Bounds on the lowest ²A₁ and ⁴E levels of HeH₄³⁺ (trigonal bipyramid, R = 3 bohr)

Three electrons move in the continuum around fixed nuclei: He and H(1) are the poles of a trigonal bipyramid with every edge R, and H(2), H(3) and H(4) go round its equator, where R = 3. In atomic units Ĥ = h₁ + h₂ + h₃ + 1/r₁₂ + 1/r₁₃ + 1/r₂₃, with h = −∇²/2 − 2/r_He − 1/r_H(1) − 1/r_H(2) − 1/r_H(3) − 1/r_H(4). Energies omit the nuclear repulsion, 6·1/3 + 3·2/3 + 2/4.899 ≈ 4.408. The point group is C3v, with He at (0, 0, 2.04), H(1) at (0, 0, −2.86) and H(2) at (1.73, 0, −0.41) and the others placed by symmetry. In each of the sectors ²A₁ (totally symmetric) and ⁴E (transforming like x), the levels are E₀ ≤ E₁ ≤ …, with each multiplet counted once. Enclose E₀.

Bounds are rounded outwards (lower ones and ρ down, upper ones up). Percentage gaps come from the printed numbers.

The simplest bound unites the centres. With the hydrogen-like g_A = −∇²/2 − 6/r_A, h = (1/3)g_He + (1/6)g_H(1) + (1/6)g_H(2) + (1/6)g_H(3) + (1/6)g_H(4), so dropping the repulsion and filling each g's shells gives at least −40.5 for doublets (1s² 2s) and −27 for quartets (1s 2s 2p). The states of h below −0.756 are counted by the eigenvalues above 1 of its Birman–Schwinger kernel. Expanding that in 1925 Sturmians, with a bound on the rest, shows that eigenvalue number 32 is at most 0.983, so there are only 31: 12×a₁ + 9×e + a₂. Gaussian orbitals |i⟩ approximate those, and 3×a₁ + 2×e more allow for correlation. Bounds on their residuals prove h ≥ Σ eᵢ|i⟩⟨i| − 0.756(1 − P), where P projects on all 38. These are the main ones used below, with their radius about the centre of charge, their mean inverse distance from each kind of centre (which shows where they sit) and their e:

orbital | √⟨r²⟩ | ⟨1/r_He⟩ | ⟨1/r_H(1)⟩ | ⟨1/r_H(2)⟩ | e
1a₁ | 2.13 | 1.96 | 0.21 | 0.34 | −3.2278
2a₁ | 1.84 | 0.45 | 0.41 | 0.58 | −2.4012
1e | 2.15 | 0.37 | 0.32 | 0.61 | −2.0376
3a₁ | 2.73 | 0.33 | 0.93 | 0.38 | −1.8807
2e | 2.7 | 0.54 | 0.25 | 0.38 | −1.5361
4a₁ | 3.0 | 0.47 | 0.28 | 0.39 | −1.4835
3e | 2.9 | 0.31 | 0.32 | 0.40 | −1.3799
1a₂ | 3.8 | 0.26 | 0.23 | 0.31 | −0.9543

Without repulsion a configuration has its bare energy, the sum of its e. Bazley's projection restores part of the repulsion: by Cauchy–Schwarz, 1/r₁₂ is at least the operator that is (Q r₁₂ Q)⁻¹ on a set Q of orbital pairs and 0 elsewhere. One use of it is to split Ĥ into pairs, as half the sum of hᵢ + hⱼ + 2/rᵢⱼ. Each term is then above −4.951 (³A₁) as a triplet and −4.989 (¹A₁) as a singlet. That gives (3/4)(−4.951 − 4.989) ≥ −7.455 for doublets, which have on average 3/2 pairs of each kind, and (3/2)(−4.951) ≥ −7.427 for quartets, whose three pairs are all triplets. With the three projected repulsions kept together, a state with an electron outside P is only known to lie above the other two electrons' bound plus that electron's −0.756. That is a ceiling on the bounds, at −5.507 − 0.756 = −6.263 for doublets and −5.274 − 0.756 = −6.030 for quartets. With all pairs in Q, the sectors with the lowest bounds are:

sector | lowest configuration | bare | configurations | E₀ ≥
²A₁ | (1a₁)² 2a₁ | −3.2278 − 3.2278 − 2.4012 = −8.8568 | 3511 | −7.179
²E | (1a₁)² 1e | −3.2278 − 3.2278 − 2.0376 = −8.4932 | 6083 | −6.852
²A₂ | (1a₁)² 1a₂ | −3.2278 − 3.2278 − 0.9543 = −7.4099 | 2601 | −6.266
⁴E | 1a₁ 2a₁ 1e | −3.2278 − 2.4012 − 2.0376 = −7.6666 | 2805 | −6.619
⁴A₁ | 1a₁ 2a₁ 3a₁ | −3.2278 − 2.4012 − 1.8807 = −7.5097 | 1511 | −6.544
⁴A₂ | 1a₁ (1e)² | −3.2278 − 2.0376 − 2.0376 = −7.3030 | 1315 | −6.275

The next bare energies in ²A₁ are (1a₁)² 3a₁ at −8.3363, 1a₁ (2a₁)² at −8.0302 and (1a₁)² 4a₁ at −7.9391. The next bare energies in ⁴E are 1a₁ 2a₁ 2e at −7.1651, 1a₁ 1e 3a₁ at −7.1461 and 1a₁ 2a₁ 3e at −7.0089. With Q limited to pairs of the lowest orbitals (76 s in all), the ceiling and the first two levels' bounds are:

orbitals | ²A₁ ceiling | E₀ ≥ | E₁ ≥ | ⁴E ceiling | E₀ ≥ | E₁ ≥
2 | −6.331 | −7.456 | −7.304 | −6.049 | −7.331 | −7.147
4 | −6.331 | −7.456 | −7.265 | −6.049 | −6.829 | −6.815
5 | −6.329 | −7.270 | −7.057 | −6.043 | −6.823 | −6.667
8 | −6.321 | −7.258 | −6.982 | −6.037 | −6.661 | −6.646
12 | −6.307 | −7.236 | −6.877 | −6.034 | −6.634 | −6.436
18 | −6.304 | −7.231 | −6.871 | −6.034 | −6.630 | −6.278
31 | −6.297 | −7.222 | −6.864 | −6.032 | −6.625 | −6.210
34 | −6.291 | −7.214 | −6.859 | −6.032 | −6.623 | −6.209
38 | −6.263 | −7.179 | −6.845 | −6.030 | −6.619 | −6.206

For a normalized ψ of K symmetrized correlated Gaussians, λ = ⟨Ĥ⟩ is an upper bound and r = (Ĥ − λ)ψ is the residual. If λ < ρ ≤ E₁, then (Ĥ − E₀)(Ĥ − ρ) ≥ 0, which gives Temple's E₀ ≥ λ − ‖r‖²/(ρ − λ). Even with half its kinetic energy, h is certified to stay above −6.7. So with T the electrons' kinetic energy and any s > 0, Ĥ + c ≥ (T + s)/2 for c = 20.1 + s/2. Dividing the product by Ĥ + c discounts the residual's short wavelengths, and gives the weighted bound E₀ ≥ λ − μ(ρ + c)/(ρ − λ) for a certified μ ≥ 2⟨r|(T + s)⁻¹|r⟩. Both norms are rounded up far enough to cover the rounding of λ.

²A₁ has ρ = −6.845, s = 5 and c = 22.6:

K | λ | ‖r‖² | μ | Temple's bound | weighted bound | seconds
1 | −6.650 | 7.30 | 0.500 | no bound | no bound | 0.3
2 | −6.895 | 6.63 | 0.193 | −139.5 | −67.710 | 0.5
4 | −6.987 | 5.06 | 0.103 | −42.7 | −18.415 | 1.2
8 | −7.036 | 4.07 | 0.0638 | −28.4 | −12.299 | 3.2
16 | −7.065 | 2.82 | 0.0279 | −19.9 | −9.064 | 8.4
32 | −7.079 | 1.63 | 0.0107 | −14.05 | −7.800 | 28
64 | −7.084 | 1.09 | 0.00371 | −11.65 | −7.329 | 98

In the last row ρ − λ = 0.239, so the weighted bound subtracts 0.00371·15.755/0.239 ≤ 0.245.

⁴E has ρ = −6.206, s = 5 and c = 22.6:

K | λ | ‖r‖² | μ | Temple's bound | weighted bound | seconds
1 | −6.183 | 5.50 | 0.445 | no bound | no bound | 0.2
2 | −6.428 | 5.38 | 0.188 | −30.7 | −20.312 | 0.5
4 | −6.531 | 3.85 | 0.0719 | −18.4 | −10.158 | 1.0
8 | −6.566 | 2.57 | 0.0303 | −13.71 | −7.946 | 3.2
16 | −6.586 | 2.05 | 0.0178 | −11.99 | −7.354 | 8.7
32 | −6.595 | 1.24 | 0.00666 | −9.79 | −6.876 | 29
64 | −6.5982 | 0.784 | 0.00206 | −8.60 | −6.6844 | 110

In the last row ρ − λ = 0.3922, so the weighted bound subtracts 0.00206·16.394/0.3922 ≤ 0.0862.

Here are the lower bounds together. In brackets is each one's gap to the best upper bound, relative to the ionization energy (the ion's ground energy, from a separate trial function, less this level's upper bound: −5.445 + 7.084 = 1.639 for ²A₁) and the mean electron repulsion (1.001 for ⁴E).

method | ²A₁ | ⁴E
united centres | −40.5 (2039%) | −27 (2038%)
bare | −8.8568 (108%) | −7.6666 (107%)
pairs | −7.455 (23%) | −7.427 (83%)
Bazley, 38 orbitals | −7.179 (5.8%) | −6.619 (2.1%)
Temple | −11.65 (279%) | −8.60 (200%)
weighted | −7.329 (15%) | −6.6844 (8.6%)
E₀ ∈ | [−7.179, −7.084] | [−6.619, −6.5982]

⁴E − ²A₁ is in [0.465, 0.5808], and the first row whose bound on ⁴E proves that order is "Bazley, 38 orbitals". Adding at least 4.408 for the centres puts ²A₁ above −2.771, at least 0.576 above separated ground-state He + H + H⁺ + H⁺ + H⁺ (at most −(2 − 5/16)² − 1/2 ≤ −3.347, by a screened 1s² trial function). Adding at least 4.408 for the centres puts ⁴E above −2.211, at least 0.789 above separated ground-state He⁺ + H + H + H⁺ + H⁺ (−2 − 1/2 − 1/2 = −3). The lowest doublet is ²A₁, as the same methods give ²E ≥ −6.852 and ²A₂ ≥ −6.266. The lowest quartet is ⁴E, as the same methods give ⁴A₁ ≥ −6.544 and ⁴A₂ ≥ −6.275. The last trial functions have these means, which are not bounds (Σ runs over the electrons or their pairs, and equivalent centres are averaged):

state | kinetic energy | r₁₂ | Σ1/rᵢⱼ | Σ1/r_He | Σ1/r_H(1) | Σ1/r_H(2)
²A₁ | 3.252 | 2.92 | 1.498 | 3.526 | 1.030 | 1.251
⁴E | 3.249 | 3.31 | 1.001 | 2.677 | 1.001 | 1.497